The best order of 4 unequal screened charges in a quartic well

4 classical particles move on the x axis: 2 of kind A (charge q = 1, trap energy 0.25x⁴), 1 of kind B (charge q = 6, trap energy 1.5x⁴) and 1 of kind C (charge q = 9, trap energy 2.25x⁴). A pair at distance r adds qq′ exp(−r)/r. Find the order in the ground state, and enclose its energy E₀.

Bounds, including the cost of other orders, are rounded outwards (lower ones down, upper ones up), and the closest rival's energy down and its slack up. Percentages come from the printed bounds.

In a fixed order each pair energy is convex in x′ − x, so it lies above its tangent at trial positions, a constant force qq′ e⁻ʳ(1 + r)/r². The particles then decouple. With G the net force on one from the others, minimizing qx⁴/4 − Gx gives E ≥ E_trial − Σ [qx⁴/4 − Gx + ¾(G⁴/q)^(1/3)] for that whole order. Take ABAC at −1.83, −0.94, −0.01, 1.07. For each later particle, a row gives the distance, the pair energy and the force on that particle.
A₁ | 0.89, 2.76847, 5.8791 | 1.82, 0.08903, 0.1379 | 2.9, 0.17076, 0.2296
B₂ | 0.93, 2.54551, 5.2826 | 2.01, 3.5997, 5.3906
A₃ | 1.08, 2.82996, 5.4503
particle | G | qx³ | slack
A₁ | −6.2466 | −6.1285 | 0.000691
B₂ | −4.7941 | −4.9835 | 0.00114
A₃ | −0.0298 | −1×10⁻⁶ | 0.00663
C₄ | 11.0705 | 11.0254 | 3.29×10⁻⁵
The rows' pair energies sum to 3.02826 + 6.14521 + 2.82996, and the trap adds 6.92420. The minimum for ABAC is therefore in [18.9191, 18.9277].

trial for ABAC | lower | upper | gap/E₀
equal spacing 1 from −1.9, matched to the equilibrium | 16.6 | 19.2 | 14%
equilibrium rounded to 0.1 | 18.46 | 18.97 | 2.7%
equilibrium rounded to 0.01 | 18.9191 | 18.9277 | 0.045%
equilibrium rounded to 0.001 | 18.9239 | 18.9272 | 0.017%

The closest rival, BAAC, taken at −1.25, −0.393, 0.075, 1.094, has the unbalanced forces 0.015, 0.014, −0.008, −0.026, so it can't go below its energy less its slack, 19.170 − 0.002 = 19.168. Certifying all 6 orders (up to reflection) at their equilibria, in interval arithmetic, took under 0.01 s.
rank | order | spacings | E, at least
1 | ABAC | 0.90, 0.93, 1.08 | 18.9271
2 | BAAC | 0.86, 0.47, 1.02 | 19.170
3 | ACAB | 1.04, 1.09, 0.92 | 19.185
4 | ABCA | 0.91, 1.67, 1.05 | 19.358
5 | AABC | 0.46, 0.84, 1.65 | 19.715
6 | AACB | 0.47, 0.98, 1.65 | 20.27
The first equilibrium's energy is at most 18.9272. So 18.9271 ≤ E₀ ≤ 18.9272, and the ground state is ABAC. Any inequivalent order costs at least 0.24 more, about 1.3% of E₀.